Ising triangular-lattice fragment of four spins with a mode that stretches two bonds

With Pauli matrices X, Y, Z, and no cut-off on the quanta, whose energy is the unit,
H = h + a†a + gV(a + a†), g = 0.4,
h = 0.25(X₁ + X₂ + X₃ + X₄) + 0.5(Z₁Z₂ + Z₂Z₃ + Z₂Z₄ + Z₃Z₄),
V = Z₁Z₂ + Z₃Z₄.
Enclose the lowest energy E.

Bounds are rounded outwards (lower ones down, upper ones up). Gaps come from the printed numbers.

h has the lowest level −1.5494. With |A|² = A†A, dropping |a + gV|² leaves h − 0.16V² ≥ −1.988, where
V² = 2 + 2Z₁Z₂Z₃Z₄.
The bound ignores the commutators
C = [h, V] = −0.5i(Y₁Z₂ + Z₁Y₂ + Y₃Z₄ + Z₃Y₄),
D = [V, C] = −X₁ − X₂ − X₃ − X₄,
C†C = 1 + 0.5(X₁X₂ + X₃X₄) + 0.5(Y₁Z₂Y₃Z₄ + Y₁Z₂Z₃Y₄ + Z₁Y₂Y₃Z₄ + Z₁Y₂Z₃Y₄).

Eigenstates have ⟨[H, Va]⟩ = ⟨(C − V)a − gV²⟩ = 0. Adding cg times this and its adjoint turns the square into |a + g(1 − c)V − gcC|², and leaves h − g²[(1 + c²)V² − c(1 − c)D + c²C†C]. Its lowest level, a lower bound on E for any c, is at least −1.971 at c = 0.05, −1.961 at 0.1, −1.957 at 0.15, −1.959 at 0.2 and −1.967 at 0.25 (near the best of eleven values tried, 7 ms in all). For c = 0.15 the operator is
h − 0.1636V² + 0.0204D − 0.0036C†C = −0.3308 + 0.2296(X₁ + X₂ + X₃ + X₄) − 0.0018(X₁X₂ + X₃X₄) + 0.5(Z₁Z₂ + Z₂Z₃ + Z₂Z₄ + Z₃Z₄) − 0.0018(Y₁Z₂Y₃Z₄ + Y₁Z₂Z₃Y₄ + Z₁Y₂Y₃Z₄ + Z₁Y₂Z₃Y₄) − 0.3272Z₁Z₂Z₃Z₄.

The adiabatic bound works with the coordinate q = (a + a†)/2 instead. The zero-point energy of an oscillator of frequency κ gives a†a ≥ (1 − κ²)q² − (1 − κ)/2, and what is left can be minimized at each q. The lowest level of h + 0.8qV is concave in q, so it lies above its chords, and its slope is at most 1.6 in size. At q = −1, −0.8, …, 1 it is at least −1.814, −1.587, −1.439, −1.392, −1.432, −1.55, −1.735, −1.968, −2.23, −2.51, −2.8. With κ = 0.35 the worst piece is −1.35 − 1.45q + 0.8775q² − 0.325, at q ≈ 0.826, so E ≥ −2.275. A finer and wider grid gives −2.273 at κ = 0.35, and a coherent state at q = 0.7 gives E ≤ −1.877.

Ritz gives −1.796 with 1 quantum, −1.883 with 2 and −1.91263 with 4. From below, E ≥ x if every 16×16 pivot Fₙ = h + n − x − (n + 1)g²VFₙ₊₁⁻¹V is positive, where a completed square shows Fₙ ≥ n/2 for large n. With that and Ritz at 16 quanta, E is in [−1.9135561, −1.9135560] (30 ms). Relative to the shift from h's level (≈ 0.364) the gaps are 20% (square), 12% (commutator) and 99% (adiabatic).

uncertified means | h | V² | D | C†C
lowest level at c = 0 | −1.49 | 3.14 | 2.48 | 1.74
at c = 0.15 | −1.47 | 3.22 | 2.33 | 1.77
Ritz state, with ⟨a†a⟩ ≈ 0.44 | −1.42 | 3.32 | 2.04 | 1.95

As g varies, with the lower bounds on the left:
g | square | commutator (c) | adiabatic (κ) | E | coherent state
0.1 | −1.573 | −1.570 (0.2) | −1.663 (0.88) | [−1.566, −1.565] | −1.559
0.2 | −1.645 | −1.634 (0.2) | −1.814 (0.7) | [−1.620, −1.619] | −1.595
0.3 | −1.779 | −1.757 (0.2) | −2.013 (0.55) | [−1.727, −1.726] | −1.688
0.4 | −1.988 | −1.957 (0.15) | −2.273 (0.35) | [−1.914, −1.913] | −1.877
0.6 | −2.669 | −2.633 (0.1) | −3.029 (0.2) | [−2.589, −2.588] | −2.572
0.8 | −3.713 | −3.686 (0.1) | −4.118 (0.1) | [−3.650, −3.649] | −3.642